Ising model on the two-sublattice bcc lattice: how to share the energy among clusters

The infinite two-sublattice bcc lattice consists of the integer points (x, y, z) with all three coordinates even (type A) or all odd (type B), with metric R² = x² + y² + z². Each site has a spin σ = ±1, and H = Σ J σᵢσⱼ − Σ h σᵢ, counting each pair once, with couplings labelled by symmetry class.

class | R² | example | pairs per site
1 | 3 | (0,0,0) to (1,1,1), A–B | 4
2 | 4 | (0,0,0) to (2,0,0), A–A | 3/2
2′ | 4 | (−1,1,1) to (1,1,1), B–B | 3/2

Bound the ground-state energy per site, E₀, for (J₁, J₂, J₂′, h) = (3, 3, 2, 9), (5, −1, 4, 5) and (4, 4, −2, 13).

With spatial averages M = ⟨σ⟩ and C = ⟨σᵢσⱼ⟩, the energy per site is E = 4J₁C₁ + (3/2)J₂C₂ + (3/2)J₂′C₂′ − (1/2)hM_A − (1/2)hM_B. If a cluster's energy ε averages to E over its symmetry images, then E₀ ≥ min ε. Equal shares divide each coefficient by the number of such terms in the cluster. Optimized shares, from a linear program, move weight between terms that are congruent under the lattice's symmetries. Consistent marginals also allow differences of congruent products that are not in H, which average to zero too. Every bound is checked exactly on all states. The clusters need not be nested, and a site's letter also stands for its value.

sites | cluster | terms in M_A, M_B, C₁, C₂, C₂′ | states up to symmetry
6 | a (1,−1,−1), b (1,1,−1), c (0,0,0), d (2,0,0), e (1,−1,1), f (1,1,1) | 2, 4, 8, 1, 4 | 18
8 | a (1,1,−1), b (0,0,0), c (2,0,0), d (0,2,0), e (1,−1,1), f (−1,1,1), g (1,1,1), k (0,0,2) | 4, 4, 13, 3, 3 | 80
11 | a (−1,−1,−1), b (1,−1,−1), c (−1,1,−1), d (1,1,−1), e (−2,0,0), f (0,0,0), g (2,0,0), k (−1,−1,1), l (1,−1,1), m (−1,1,1), o (1,1,1) | 3, 8, 16, 2, 12 | 246
14 | a (0,0,−2), b (2,0,−2), c (1,−1,−1), d (1,1,−1), e (0,−2,0), f (2,−2,0), g (0,0,0), k (2,0,0), l (0,2,0), m (2,2,0), o (1,−1,1), p (1,1,1), r (0,0,2), s (2,0,2) | 10, 4, 24, 13, 4 | 1326

The 6-site cluster can be checked by hand. The table below lists its states up to symmetry, with their sums of the terms in M_A, M_B, C₁, C₂, C₂′, and their energies.
For (3, 3, 2, 9), equal shares for (M_A, M_B, C₁, C₂, C₂′) are (−9/4, −9/8, 3/2, 9/2, 3/4), which gives ε₁ ≥ −15/2.
For (5, −1, 4, 5), equal shares are (−5/4, −5/8, 5/2, −3/2, 3/2), which gives ε₂ ≥ −31/2.
For (4, 4, −2, 13), equal shares are (−13/4, −13/8, 2, 6, −3/4), which gives ε₃ ≥ −31/2.

abcdef | sums of its terms | 8ε₁ | 8ε₂ | 8ε₃
++++++ | 2, 4, 8, 1, 4 | 84 | 156 | 48
+++++− | 2, 2, 4, 1, 0 | 30 | 38 | 34
++++−− | 2, 0, 0, 1, 0 | 0 | −32 | −4
+++−++ | 0, 4, 0, −1, 4 | −48 | 40 | −124
+++−+− | 0, 2, 0, −1, 0 | −54 | 2 | −74
+++−−− | 0, 0, 0, −1, 0 | −36 | 12 | −48
++−−++ | −2, 4, −8, 1, 4 | −36 | −124 | −104
++−−+− | −2, 2, −4, 1, 0 | 6 | −82 | 10
++−−−− | −2, 0, 0, 1, 0 | 72 | 8 | 100
+−++−+ | 2, 0, 0, 1, −4 | −24 | −80 | 20
+−++−− | 2, −2, −4, 1, 0 | −30 | −102 | −42
+−+−−+ | 0, 0, 0, −1, −4 | −60 | −36 | −24
+−+−−− | 0, −2, 0, −1, 0 | −18 | 22 | −22
+−−−−+ | −2, 0, 0, 1, −4 | 48 | −40 | 124
+−−−−− | −2, −2, 4, 1, 0 | 138 | 98 | 190
−−++−− | 2, −4, −8, 1, 4 | −36 | −124 | −104
−−+−−− | 0, −4, 0, −1, 4 | 24 | 80 | −20
−−−−−− | −2, −4, 8, 1, 4 | 228 | 236 | 256

For (3, 3, 2, 9), take σ = −1 only where x + y + z ≡ 0, 3 mod 4 (4-site cell). Its moments (M_A, M_B, C₁, C₂, C₂′) are (0, 0, 0, −1, −1), so E₀ ≤ −15/2. The table gives a lowest state of each cluster under equal shares, and its lower bounds. Gaps, in brackets, are relative to the ordering energy (a uniformly random configuration’s energy minus this one’s), 15/2. Consistent marginals gain nothing over optimized shares on these clusters. An entry “same” repeats the bound to its left.

sites | lowest state | equal | optimized
6 | +−+−−+ | −15/2 | same
8 | +−++++−+ | −144/13 (48%) | −15/2
11 | +−−++−+−++− | −9 (20%) | −15/2
14 | +−+−+−−++−−++− | −15/2 | same

So E₀ = −15/2. On 8 sites equal shares pick +−++++−+, which, averaged over the cluster's symmetries, gives ⟨b⟩ = −1 but ⟨c⟩ = 1, although these are congruent.

For (5, −1, 4, 5), take σ = −1 on type A and σ = +1 on type B. Its moments are (−1, 1, −1, 1, 1), so E₀ ≤ −31/2. Gaps, in brackets, are relative to the ordering energy, 31/2. Consistent marginals gain nothing over optimized shares on these clusters.

sites | lowest state | equal | optimized
6 | ++−−++ | −31/2 | same
8 | −+++−−++ | −855/52 (6.1%) | −31/2
11 | ++++−−−++++ | −31/2 | same
14 | ++−−++++++−−++ | −31/2 | same

So E₀ = −31/2. On 8 sites equal shares pick −+++−−++, which gives ⟨ab⟩ = −1 but ⟨cg⟩ = 1.

For (4, 4, −2, 13), take σ = −1 only where x + y + z ≡ 0 mod 4 (4-site cell). Its moments are (0, 1, 0, −1, 1), so E₀ ≤ −31/2. Gaps, in brackets, are relative to the ordering energy, 31/2. Consistent marginals gain nothing over optimized shares on these clusters.

sites | lowest state | equal | optimized
6 | +++−++ | −31/2 | same
8 | ++−−+++− | −957/52 (19%) | −31/2
11 | +++++−+++++ | −53/3 (14%) | −31/2
14 | +−+++−−++−+++− | −31/2 | same

So E₀ = −31/2.

The linear programs for the two largest clusters took 0.1 s on 11 sites and 0.6 s on 14 sites.